Extended Bose–Hubbard model on the square lattice with diagonals at fixed chemical potential: moment bootstrap

Each site of the infinite square lattice with diagonals (both diagonals of every square are bonds) holds any number of bosons, n = b†b. A site has 4 side bonds and 4 diagonal bonds.
H = −Σ_side (b_i†b_j + h.c.) − ½ Σ_diagonal (b_i†b_j + h.c.) + ½ Σ_side n_i n_j + ¼ Σ_diagonal n_i n_j + 2 Σ n_i(n_i − 1) − (7/2) Σ n_i.
Bound e, the lowest energy per site over all particle numbers.

Bounds and proved ranges are rounded outwards (lower ends down, upper ends up). Gaps come from the rounded bounds.

For a first lower bound, dropping (b_i − b_j)†(b_i − b_j) ≥ 0 and n_i n_j ≥ 0 from every bond leaves 2n(n − 1) − (19/2)n on each site. For n = 0, 1, 2, … this convex function starts 0, −19/2, −15, −33/2, −14, −15/2, so e ≥ −33/2.

Trial states give the upper bounds −7.154 from a mean-field product with ⟨n⟩ = 1.48 and |⟨b⟩| = 1.18; −7.218 from a product of clusters of 4 sites.

The bootstrap works with the moments of a large periodic lattice's ground state, which stays a ground state when averaged over the space group, complex conjugation and the global phase. Let 1 be a neighbour of site 0 across a side bond and 2 be a neighbour across a diagonal bond, and average over the choices. Then
e = −(7/2)⟨n⟩ + 2⟨b†²b²⟩ − 4⟨b₀†b₁⟩ − 2⟨b₀†b₂⟩ + ⟨n₀n₁⟩ + ½⟨n₀n₂⟩.
Minimizing this under constraints that the ground state obeys gives a lower bound. For any operators O, the matrix ⟨O†O′⟩ is positive (positivity), and ⟨[H, O]⟩ = 0 (stationarity). As no O can lower the energy, the matrix G(O, O′) = ½⟨O†[H, O′] + O′†[H, O]⟩ is positive too (stability). For example,
G(b, b) = (7/2)⟨n⟩ − 4⟨b†²b²⟩ + 4⟨b₀†b₁⟩ + 2⟨b₀†b₂⟩ − 2⟨n₀n₁⟩ − ⟨n₀n₂⟩
G(b†, b†) = −7/2 + (15/2)⟨n⟩ + 4⟨b†²b²⟩ − 4⟨b₀†b₁⟩ − 2⟨b₀†b₂⟩ + 2⟨n₀n₁⟩ + ⟨n₀n₂⟩
G(n, n) = 4⟨b₀†b₁⟩ + 2⟨b₀†b₂⟩
G(b², b²) = 3⟨b†²b²⟩ − 8⟨b†³b³⟩ + 8⟨b₀†²b₀b₁⟩ + 4⟨b₀†²b₀b₂⟩ − 4⟨b₀†²b₁†b₀²b₁⟩ − 2⟨b₀†²b₂†b₀²b₂⟩
G(b†b², b†b²) = −½⟨b†²b²⟩ − (17/2)⟨b†³b³⟩ − 4⟨b†⁴b⁴⟩ + 8⟨b₀†²b₀b₁⟩ + 4⟨b₀†²b₀b₂⟩ − 2⟨b₀†²b₁†b₀²b₁⟩ − ⟨b₀†²b₂†b₀²b₂⟩ + 4⟨b₀†³b₀²b₁⟩ + 2⟨b₀†³b₀²b₂⟩ − 2⟨b₀†³b₁†b₀³b₁⟩ − ⟨b₀†³b₂†b₀³b₂⟩
G(b†², b†²) = −6 + 48⟨n⟩ + 45⟨b†²b²⟩ + 8⟨b†³b³⟩ − 16⟨b₀†b₁⟩ − 8⟨b₀†b₂⟩ + 16⟨n₀n₁⟩ + 8⟨n₀n₂⟩ − 8⟨b₀†²b₀b₁⟩ − 4⟨b₀†²b₀b₂⟩ + 4⟨b₀†²b₁†b₀²b₁⟩ + 2⟨b₀†²b₂†b₀²b₂⟩
G(b, b†b²) = −½⟨b†²b²⟩ − 4⟨b†³b³⟩ + 4⟨b₀†²b₀b₁⟩ + 2⟨b₀†²b₀b₂⟩ − 2⟨b₀†²b₁†b₀²b₁⟩ − ⟨b₀†²b₂†b₀²b₂⟩

The first rung is positivity for the operators 1, b₀², b₀³, and b, b† and n on site 0 and its 8 neighbours. Later rungs add stationarity and stability, which grow with the moments in use, and these groups of operators with their adjoints (not counting any that the first rung has):
hops (16 operators): b_i†b_j, n_j on bonds at site 0
far (32 operators): b within two steps
cubics (82 operators): b_i, n_i b_i, n_i b_j, b_i†b_j² on the hops' bonds
pairs (33 operators): b_i², b_i b_j there
quartics (49 operators): b_i†²b_i², b_i†²b_i b_j, n_i n_j there
integers: ⟨O†(n₀ − m)(n₀ − m − 1)O′⟩ is positive, for m = 0…3 and O of degree 2 or less
Each dual certificate is checked in interval arithmetic. Its residual is controlled by a priori bounds ⟨b†ᵏbᵏ⟩ ≤ 3.4, 8.1, 18, 37, … for k = 1, 2, …, which follow from G(bᵏ, bᵏ) ≥ 0.

Each row keeps the earlier constraints. Where there was a choice, the first column shows the gap that each candidate would leave, and the best was taken. Gaps to −7.218 are relative to the size of the best trial state's hopping energy, which is 8.44.
gap if added | added | moments | largest matrix | e ≥ | gap | seconds (other candidates excluded)
– | first rung | 13 | 10 | −9.447 | 26% | 0.03
– | stationarity and stability | 46 | 10 | −9.447 | 26% | 0.04
hops 5.2%, far 26%, cubics 8.7%, pairs 26%, quartics 24%, integers 23% | hops | 261 | 26 | −7.658 | 5.2% | 0.3
far 5.2%, cubics 3.9%, pairs 4.2%, quartics 3.7%, integers 5.2% | quartics | 613 | 75 | −7.530 | 3.7% | 1
far 3.7%, cubics 3.5%, pairs 3.7%, integers 3.6% | cubics | 1878 | 75 | −7.513 | 3.5% | 16
far 2.8%, pairs 3.5%, integers 3.5% | far | 2707 | 75 | −7.451 | 2.8% | 48
pairs 2.8%, integers 2.8% | pairs | 2709 | 75 | −7.451 | 2.8% | 40
– | integers | 2709 | 75 | −7.450 | 2.7% | 52
The last rung has 114 stationarity equations. Its gap is 4.2% without stability, 3.7% without hops, 3.6% without cubics, 3.5% without far, 3.2% without quartics, 2.8% without pairs, 2.8% without integers and 2.8% without stationarity.

Some optimal moments of the first and last rungs follow. They are uncertified, and quantities at an optimum use their unrounded values. Extremizing a moment on the last rung, with the energy held below the best trial state's, proves a range for it. A dash marks a first-rung moment that isn't in e, or a range that wasn't calculated.
moment | first rung | last rung | proved range
⟨n⟩ | 1.64 | 1.50 | 1.42 to 1.55
⟨b†²b²⟩ | 1.06 | 1.59 | 1.39 to 1.72
⟨b₀†b₁⟩ | 1.64 | 1.44 | 1.33 to 1.48
⟨b₀†b₂⟩ | 1.643 | 1.423 | –
⟨n₀n₁⟩ | 2.699 | 2.122 | –
⟨b†³b³⟩ | – | 1.180 | –
At the last optimum, G(b, b†b²)² ≤ G(b, b) G(b†b², b†b²) reads 1.32² ≤ 1.07 × 6.19. The density is strictly between 1 and 2, which excludes a Mott insulator of integer filling. In all, −7.450 ≤ e ≤ −7.218. Fitted to the last rung's moments, the operator A ≈ b₀ + 0.23n₀b₀ − 0.28 Σ_side b_j − 0.066 Σ_diagonal b_j − 0.013n₀ Σ_side b_j + 0.029n₀ Σ_diagonal b_j − 0.017 Σ_side n_j b_j + 0.016 Σ_diagonal n_j b_j has ⟨A†A⟩ = 0.00072 before rounding, against 1.5 for its first term alone, so its square is a nearly tight constraint.

With stationarity, stability, hops, quartics and cubics added, at other chemical potentials:
coefficient of Σ n | e ≥ | trial state's e | ⟨n⟩
−3/2 | −4.81 | −4.54 | 1.09 to 1.27
−5/2 | −6.09 | −5.80 | 1.24 to 1.42
−9/2 | −9.09 | −8.77 | 1.54 to 1.71
−11/2 | −10.82 | −10.48 | 1.69 to 1.86